Moment hierarchy for the spin-1 Heisenberg model on the Shastry–Sutherland lattice, J = (1, 0.8)

Spins 1 sit on the infinite Shastry–Sutherland lattice (a square lattice with orthogonal diagonal dimers, equivalent to the tiling 3².4.3.4). Its 2D cell has four sites (A1 to A4), and A2(−1,0) is A2 shifted by (−1,0) cells. Each cell's ten bonds form two symmetry classes:
class 1, J₁ = 1: A1–A2, A1–A2(−1,0), A1–A3, A1–A3(0,1), A2–A4, A2–A4(0,1), A3–A4, A3–A4(−1,0) (making a connected net)
class 2, J₂ = 0.8: A1–A4(−1,1), A2–A3 (making dimers)
H = Σ J Sᵢ·Sⱼ counts each bond once, with ħ = 1. Bound the ground-state energy per site, e.

Bounds and proved ranges are rounded outwards (lower ends down, upper ends up), and a tiny safety margin can shift even round values. Gaps and percentages come from the printed numbers.

Let c₁, c₂ be the means of ⟨S·S⟩ over each class. Then e = 2c₁ + 0.4 c₂. Squares give a first bound. Their four-spin terms cancel by S×S = iS, and an unbonded pair is given its extreme S·S.
Let S be A1's spin, and L₁ the sum over A2, A2(−1,0), A3, A3(0,1) and L₂ the spin of A4(−1,1). For U = −4.8 S − L₁ − 0.6 L₂ + iS×(L₁ + 0.6 L₂) and V = 4.8 + S·(L₁ + 0.6 L₂),
  0 ≤ U†·U + V² = 69.12 + 25.8 S·L₁ + 16.2 S·L₂ + 3L₁² + 3.6 L₁·L₂ + 1.08 L₂².
On average S·L₁ = 4c₁, S·L₂ = c₂, L₁² ≤ 18 + 2c₂, L₁·L₂ ≤ 2 + 2c₁ and L₂² = 2, so 110.4 c₁ + 22.2 c₂ ≥ −132.48.
Multiplying by 0.01812 gives e ≥ −2.40054 + R, with the remainder R = −0.00045 c₁ − 0.00227 c₂ (rounded away from zero). Since c₁ ≤ 1 and c₂ ≤ 1, R ≥ −0.00272. So e ≥ −2.4033.

Any state bounds e from above. These repeat a unit along the given cell vectors, perhaps with commuting or disjoint gates on top, so that interval arithmetic can evaluate them on the infinite lattice.
optimized unit | repeated by | e ≤
four unentangled spins | (1,0) (0,1) | −1.6 + 10⁻⁶
four spins with 10 commuting gates exp(−iθSᶻSᶻ), one a bond, in local axes | (1,0) (0,1) | −1.8946
two 10-site clusters | (2,−1) (1,2) | −1.8353
two 10-site clusters joined by six 3-site gates | (2,−3) (1,1) | −1.9319

The matrix ⟨P†Q⟩ over any list of operators is positive semidefinite in every state. A ground state averaged over symmetries keeps its energy, so entries can be equated under translations and 8 point operations, and many vanish or coincide by spin symmetries and time reversal. Optimizing over the remaining entries, or moments, is a semidefinite program, whose dual certificate is verified in interval arithmetic. The list is centred on A1, with 1 included, and reach is the sum of an operator's sites' distances from the centre, in bonds. For example, with A1, A2, A4(−1,1) as sites 0 to 2, the matrix's real part, summed over components, includes
P \ Q | S₀ | S₁ | S₂ | iS₀×S₁ | iS₀×S₂
S₀ | 2 | c₁ | c₂ | −c₁ | −c₂
S₁ | c₁ | 2 | ⟨S₁·S₂⟩ | c₁ | 0
S₂ | c₂ | ⟨S₁·S₂⟩ | 2 | 0 | c₂
iS₀×S₁ | −c₁ | c₁ | 0 | 4 − c₁ − ⟨(S₀·S₁)²⟩ | 2⟨S₁·S₂⟩ − Re⟨(S₀·S₁)(S₀·S₂)⟩
iS₀×S₂ | −c₂ | 0 | c₂ | 2⟨S₁·S₂⟩ − Re⟨(S₀·S₁)(S₀·S₂)⟩ | 4 − c₂ − ⟨(S₀·S₂)²⟩

rung | operators added (how many) | moments | e ≥ | relative gap to −1.9319 | uncertified c₁, c₂ | seconds
1 | Sᵢ to reach 1 (6) | 6 | −3.2001 | 66% | −2.00, 2.00 | <0.1
2 | Sᵢ to reach 4 (54) | 65 | −3.2001 | 66% | −2.00, 2.00 | <0.1
3 | Sᵢ·Sⱼ on bonds to reach 4 (31) | 135 | −3.2001 | 66% | −2.00, 2.00 | <0.1
4 | Sᵢ×Sⱼ on bonds to reach 5 (54) | 373 | −2.0503 | 6.1% | −1.18, 0.78 | 0.2
5 | rank-2 SᵢSⱼ on bonds to reach 4 (31) | 373 | −2.0503 | 6.1% | −1.18, 0.78 | 0.2
6 | products of spins two steps apart to reach 2 (54) | 897 | −2.0250 | 4.8% | −1.17, 0.77 | 0.6
7 | three-spin products to reach 2 (40) | 1324 | −2.0188 | 4.5% | −1.17, 0.78 | 1
8 | Sᵢ to reach 6 (113); Sᵢ·Sⱼ on bonds to reach 6 (66); Sᵢ×Sⱼ on bonds to reach 6 (66); rank-2 SᵢSⱼ on bonds to reach 6 (66); products of spins two steps apart to reach 5 (303); three-spin products to reach 4 (168) | 6796 | −2.0065 | 3.9% | −1.16, 0.79 | 70
Rank 2 is the symmetric traceless part of the tensor product, and pairs two steps apart get all three products. Three-spin products live on connected triples, as Sᵢ(Sⱼ·Sₖ) and Sᵢ·(Sⱼ×Sₖ). The levels of a bond require −c₂ ≥ −1, but rungs 1, 2 and 3 have −2.00, −2.00 and −2.00. Rung 4 has −0.78.

Starting from rung 7's −2.0188, each group of operators is either dropped or extended by one shell, and the extensions' gains were used to choose rung 8:
operators | e ≥ if dropped | next reach (how many) | moments | e ≥ if extended
Sᵢ | −2.0724 | 5 (81) | 1685 | −2.0175
Sᵢ·Sⱼ on bonds | −2.0304 | 5 (54) | 1463 | −2.0185
Sᵢ×Sⱼ on bonds | −2.0808 | 6 (66) | 1476 | −2.0183
rank-2 SᵢSⱼ on bonds | −2.0188 | 5 (54) | 1463 | −2.0188
products of spins two steps apart | −2.0295 | 3 (108) | 1647 | −2.0169
three-spin products | −2.0250 | 3 (100) | 2046 | −2.0148
Dropping Sᵢ×Sⱼ on bonds costs most, 0.062 or 71% of that rung's gap. Of the extensions that were run, that of three-spin products gains most, 0.004 or 4.6% of that rung's gap.

Rung 8 raises the −2.4033 worked out above to −2.0065, with a separate certificate that isn't printed. So −2.0065 ≤ e ≤ −1.9319, which is 0.3319 to 0.4065 below the unentangled state's −1.6. Diagonalizing 12 sites with periods (1,1) (1,−2) gives an uncertified −2.0491, which the lower bound rules out for the infinite lattice. Minimizing and maximizing a mean under rung 7 and e ≤ −1.9319 bounds it too.
symmetry-averaged mean | rung 8, uncertified | best trial state | proved range
c₁ | −1.161 | −1.135 | −1.182 to −0.976
c₂ | 0.788 | 0.846 | 0.050 to 0.976
S·S on A1–A4(−1,0) (2 steps) | 0.839 | not run | 0.484 to 0.975
S·S on A1–A4 (2 steps) | 0.876 | not run | 0.574 to 0.993
S·S on A1–A2(0,−1) (3 steps) | −0.761 | not run | −1.049 to −0.264
S·S on A1–A1(1,1) (3 steps) | 0.666 | not run | ≥ −0.236
S·S on A1–A4(1,1) (4 steps) | 0.675 | not run | not run

At other values of J₂, rung 7 and a state with commuting gates, its repeating unit and angles chosen afresh for each row, give these bounds, beside the rung's uncertified means:
J₂ | e ≥ | e ≤ | relative gap | c₁ | c₂ | S·S on A1–A4(−1,0)
0.2 | −2.2736 | −2.1718 | 4.7% | −1.18 | 0.89 | 0.90
0.4 | −2.1858 | −2.0790 | 5.1% | −1.18 | 0.87 | 0.89
0.6 | −2.1003 | −1.9866 | 5.7% | −1.18 | 0.84 | 0.87
1 | −1.9502 | −1.8030 | 8.2% | −1.10 | 0.52 | 0.73
1.2 | −1.9219 | −1.7095 | 12% | −0.98 | 0.07 | 0.56
1.6 | −1.9918 | −1.7087 | 17% | −0.70 | −0.73 | 0.30